Order of two Bloch levels at Z in an orthorhombic lattice with space group Pbca

A particle in the infinite continuum has H = −∇² + V, with

V = −2 C₁ − C₂ + C₃
C₁ = cos x cos y cos z
C₂ = sin x sin 2z
C₃ = sin 2x sin y cos 2z

The coordinates are the phases bᵢ·r of the cell's reciprocal basis, so ∇² = ∂x² + 1.5∂y² + 0.5∂z², with energies in units of ħ²b₁²/2m. Reciprocal vectors G = (h, j, l) have integer entries, and |G|² = h² + 1.5j² + 0.5l².

At Bloch vector k = (0, 0, 1/2), sector A is even under (x, y, z) → (−x + π, y + π, z), and odd under (−x, y + π, −z + π). Sector B is even under (x + π, −y + π, −z), and odd under (−x + π, y + π, z). Bound their lowest levels, E_A and E_B, and Δ = E_B − E_A.

Bounds are rounded outwards (lower ones down, upper ones up), and each term in a sum's upper bound is rounded up. Percentages, and bounds on Δ for this V, come from the printed numbers.

Term by term V ≥ −(2×1 + 1×1 + 1×1) = −4, and subdividing the cell proves V ≥ v = −2.09.

Sector A has symmetrized waves of kinetic energy 0.125, 1.125, 1.125, …, of which eleven are needed.

function | kinetic energy t | mean square
f₁ = cos(z/2) − sin(z/2) | 0.125 | 1
f₂ = sin x cos(3z/2) − sin x sin(3z/2) | 2.125 | 1/2
f₃ = cos x cos(y + z/2) − cos x sin(y − z/2) | 2.625 | 1/2
f₄ = cos x sin(y + z/2) + cos x cos(y − z/2) | 2.625 | 1/2
f₅ = cos x cos(y + 3z/2) + cos x sin(y − 3z/2) | 3.625 | 1/2
f₆ = cos x sin(y + 3z/2) − cos x cos(y − 3z/2) | 3.625 | 1/2
f₇ = sin x cos(5z/2) + sin x sin(5z/2) | 4.125 | 1/2
f₈ = sin 2x sin(y + 3z/2) + sin 2x cos(y − 3z/2) | 6.625 | 1/2
f₉ = sin 2x cos(y + 3z/2) − sin 2x sin(y − 3z/2) | 6.625 | 1/2
f₁₀ = sin 2x sin(y + 5z/2) − sin 2x cos(y − 5z/2) | 8.625 | 1/2
f₁₁ = sin 2x cos(y + 5z/2) + sin 2x sin(y − 5z/2) | 8.625 | 1/2

C₁f₁ = (1/4) f₃ + (1/4) f₄ + (1/4) f₅ − (1/4) f₆
C₂f₁ = −(1/2) f₂ + (1/2) f₇
C₃f₁ = (1/4) f₈ − (1/4) f₉ + (1/4) f₁₀ + (1/4) f₁₁
Vf₁ = 0.5 f₂ − 0.5 f₃ − 0.5 f₄ − 0.5 f₅ + 0.5 f₆ − 0.5 f₇ + 0.25 f₈ − 0.25 f₉ + 0.25 f₁₀ + 0.25 f₁₁

So f₁ has energy θ = 0.125, and squared couplings (after normalization) w₂ = 0.5²/2 = 0.125, w₃ = 0.5²/2 = 0.125, w₄ = 0.5²/2 = 0.125, w₅ = 0.5²/2 = 0.125, w₆ = 0.5²/2 = 0.125, w₇ = 0.5²/2 = 0.125, w₈ = 0.25²/2 = 0.03125, w₉ = 0.25²/2 = 0.03125, w₁₀ = 0.25²/2 = 0.03125 and w₁₁ = 0.25²/2 = 0.03125. Orthogonal to f₁, H ≥ t + v ≥ 1.125 − 2.09 = −0.965. By the Schur complement, any E below −0.965 with Σ w/(t + v − E) ≤ θ − E is a lower bound. At E = −0.97 the sum is 0.125/1.005 + 0.25/1.505 + 0.25/2.505 + 0.125/3.005 + 0.0625/5.505 + 0.0625/7.505 ≤ 0.125 + 0.167 + 0.100 + 0.042 + 0.012 + 0.009 = 0.455, and θ − E = 1.095, so E_A ≥ −0.97. Temple's inequality gives nothing from f₁, since −0.965, the bound on the sector's second level, doesn't exceed θ. V averages 0 in f₂, so f₁ + u f₂ has energy (0.125 + 0.5 u + 1.0625 u²)/(1 + 0.5 u²), and u = −0.24 gives E_A ≤ 0.07.

Sector B starts at t = 1.125, 1.625, 1.625, …, of which 19 are needed.

function | t | mean square
g₁ = cos x sin(z/2) | 1.125 | 1/4
g₂ = sin(y + z/2) | 1.625 | 1/2
g₃ = sin(y − z/2) | 1.625 | 1/2
g₄ = sin(y + 3z/2) | 2.625 | 1/2
g₅ = sin(y − 3z/2) | 2.625 | 1/2
g₆ = sin x cos(y + 3z/2) | 3.625 | 1/4
g₇ = sin x cos(y − 3z/2) | 3.625 | 1/4
g₈ = sin 2x cos(3z/2) | 5.125 | 1/4
g₉ = cos 2x sin(y + z/2) | 5.625 | 1/4
g₁₀ = cos 2x sin(y − z/2) | 5.625 | 1/4
g₁₁ = sin x cos(y + 5z/2) | 5.625 | 1/4
g₁₂ = sin x cos(y − 5z/2) | 5.625 | 1/4
g₁₃ = cos 2x sin(y + 3z/2) | 6.625 | 1/4
g₁₄ = cos 2x sin(y − 3z/2) | 6.625 | 1/4
g₁₅ = sin 2x cos(5z/2) | 7.125 | 1/4
g₁₆ = sin 3x cos(y + 3z/2) | 11.625 | 1/4
g₁₇ = sin 3x cos(y − 3z/2) | 11.625 | 1/4
g₁₈ = sin 3x cos(y + 5z/2) | 13.625 | 1/4
g₁₉ = sin 3x cos(y − 5z/2) | 13.625 | 1/4

C₁g₁ = −(1/8) g₂ + (1/8) g₃ + (1/8) g₄ − (1/8) g₅ − (1/8) g₉ + (1/8) g₁₀ + (1/8) g₁₃ − (1/8) g₁₄
C₂g₁ = (1/4) g₈ − (1/4) g₁₅
C₃g₁ = (1/8) g₆ − (1/8) g₇ − (1/8) g₁₁ + (1/8) g₁₂ + (1/8) g₁₆ − (1/8) g₁₇ − (1/8) g₁₈ + (1/8) g₁₉
Vg₁ = 0.25 g₂ − 0.25 g₃ − 0.25 g₄ + 0.25 g₅ + 0.125 g₆ − 0.125 g₇ − 0.25 g₈ + 0.25 g₉ − 0.25 g₁₀ − 0.125 g₁₁ + 0.125 g₁₂ − 0.25 g₁₃ + 0.25 g₁₄ + 0.25 g₁₅ + 0.125 g₁₆ − 0.125 g₁₇ − 0.125 g₁₈ + 0.125 g₁₉

Here θ = 1.125, and w₂ = 0.25²×2 = 0.125, w₃ = 0.25²×2 = 0.125, w₄ = 0.25²×2 = 0.125, w₅ = 0.25²×2 = 0.125, w₆ = 0.125² = 0.015625, w₇ = 0.125² = 0.015625, w₈ = 0.25² = 0.0625, w₉ = 0.25² = 0.0625, w₁₀ = 0.25² = 0.0625, w₁₁ = 0.125² = 0.015625, w₁₂ = 0.125² = 0.015625, w₁₃ = 0.25² = 0.0625, w₁₄ = 0.25² = 0.0625, w₁₅ = 0.25² = 0.0625, w₁₆ = 0.125² = 0.015625, w₁₇ = 0.125² = 0.015625, w₁₈ = 0.125² = 0.015625 and w₁₉ = 0.125² = 0.015625. E must stay below 1.625 − 2.09 = −0.465. At E = −0.64 the sum is 0.25/0.175 + 0.25/1.175 + 0.03125/2.175 + 0.0625/3.675 + 0.15625/4.175 + 0.125/5.175 + 0.0625/5.675 + 0.03125/10.175 + 0.03125/12.175 ≤ 1.429 + 0.213 + 0.015 + 0.018 + 0.038 + 0.025 + 0.012 + 0.004 + 0.003 = 1.757, and θ − E = 1.765, so E_B ≥ −0.64. Temple fails, as −0.465 ≤ θ. V averages 0 in g₂, so g₁ + u g₂ has energy (1.125 + u + 3.25 u²)/(1 + 2 u²), and u = −0.37 gives E_B ≤ 0.95.

So far −0.71 ≤ Δ ≤ 1.92, which leaves the order open. Now let P project on a sector's n functions of least kinetic energy, listed above or not. Ritz's upper bound ignores the rest. Schur's lower bound keeps the couplings to them, but lowers V to −2.09 among them. Aronszajn's lowers W = V + 2.09 ≥ 0 to WP(PWP)⁻¹PW, and also bounds the second level, which Temple's inequality needs.

sector | n | Ritz (upper) | Schur | Aronszajn | Temple | (upper − best lower)/splitting | time
A | 1 | 0.13 | −0.97 | −0.97 | no bound | 155% | 5 ms
A | 3 | 0.13 | −0.56 | −0.43 | −17512.78 | 79% | 6 ms
A | 7 | −0.03 | −0.26 | −0.23 | −0.91 | 28% | 6 ms
A | 16 | −0.129 | −0.162 | −0.160 | −0.380 | 4.4% | 8 ms
A | 36 | −0.1502 | −0.1529 | −0.1528 | −0.1847 | 0.37% | 13 ms
A | 82 | −0.15217 | −0.15242 | −0.15241 | −0.15737 | 0.034% | 33 ms
A | 188 | −0.1523856 | −0.1523870 | −0.1523870 | −0.1524385 | 0.00020% | 0.1 s
B | 1 | 1.13 | −0.64 | −0.51 | no bound | 231% | 6 ms
B | 3 | 0.82 | −0.16 | −0.03 | no bound | 120% | 6 ms
B | 8 | 0.68 | 0.47 | 0.50 | −0.50 | 25% | 6 ms
B | 19 | 0.605 | 0.538 | 0.544 | 0.179 | 8.6% | 8 ms
B | 42 | 0.5632 | 0.5558 | 0.5559 | 0.4764 | 1.0% | 16 ms
B | 97 | 0.55705 | 0.55693 | 0.55693 | 0.55460 | 0.017% | 43 ms
B | 216 | 0.55694769 | 0.55694672 | 0.55694673 | 0.55691107 | 0.00014% | 0.2 s

Hence 0.70933233 ≤ Δ ≤ 0.70933469, and A is lower. Among all the levels at this k (uncertified), E_A is shared by bands 1 and 2 and E_B is shared by bands 3 and 4.

First-order perturbation theory gives Δ = 1. Second order gives 0.125 − 0.125/2 − 0.25/2.5 − 0.25/3.5 − 0.125/4 − 0.0625/6.5 − 0.0625/8.5 ≈ −0.15715 for A, which is provably too low, by about 0.67% of |Δ|. For B it gives 1.125 − 0.25/0.5 − 0.25/1.5 − 0.03125/2.5 − 0.0625/4 − 0.15625/4.5 − 0.125/5.5 − 0.0625/6 − 0.03125/10.5 − 0.03125/12.5 ≈ 0.35687, which is provably too low, by about 28% of |Δ|.

With λV in place of V, the two unrounded second-order sums predict Δ ≈ 1 − 0.486 λ².

λ | predicted | certified Δ
−1 | 0.514 | [0.709, 0.710]
0.25 | 0.970 | [0.971, 0.972]
0.5 | 0.879 | [0.898, 0.899]
1 | 0.514 | [0.709, 0.710]
2 | −0.944 | [0.406, 0.407]
4 | −6.78 | [0.147, 0.150]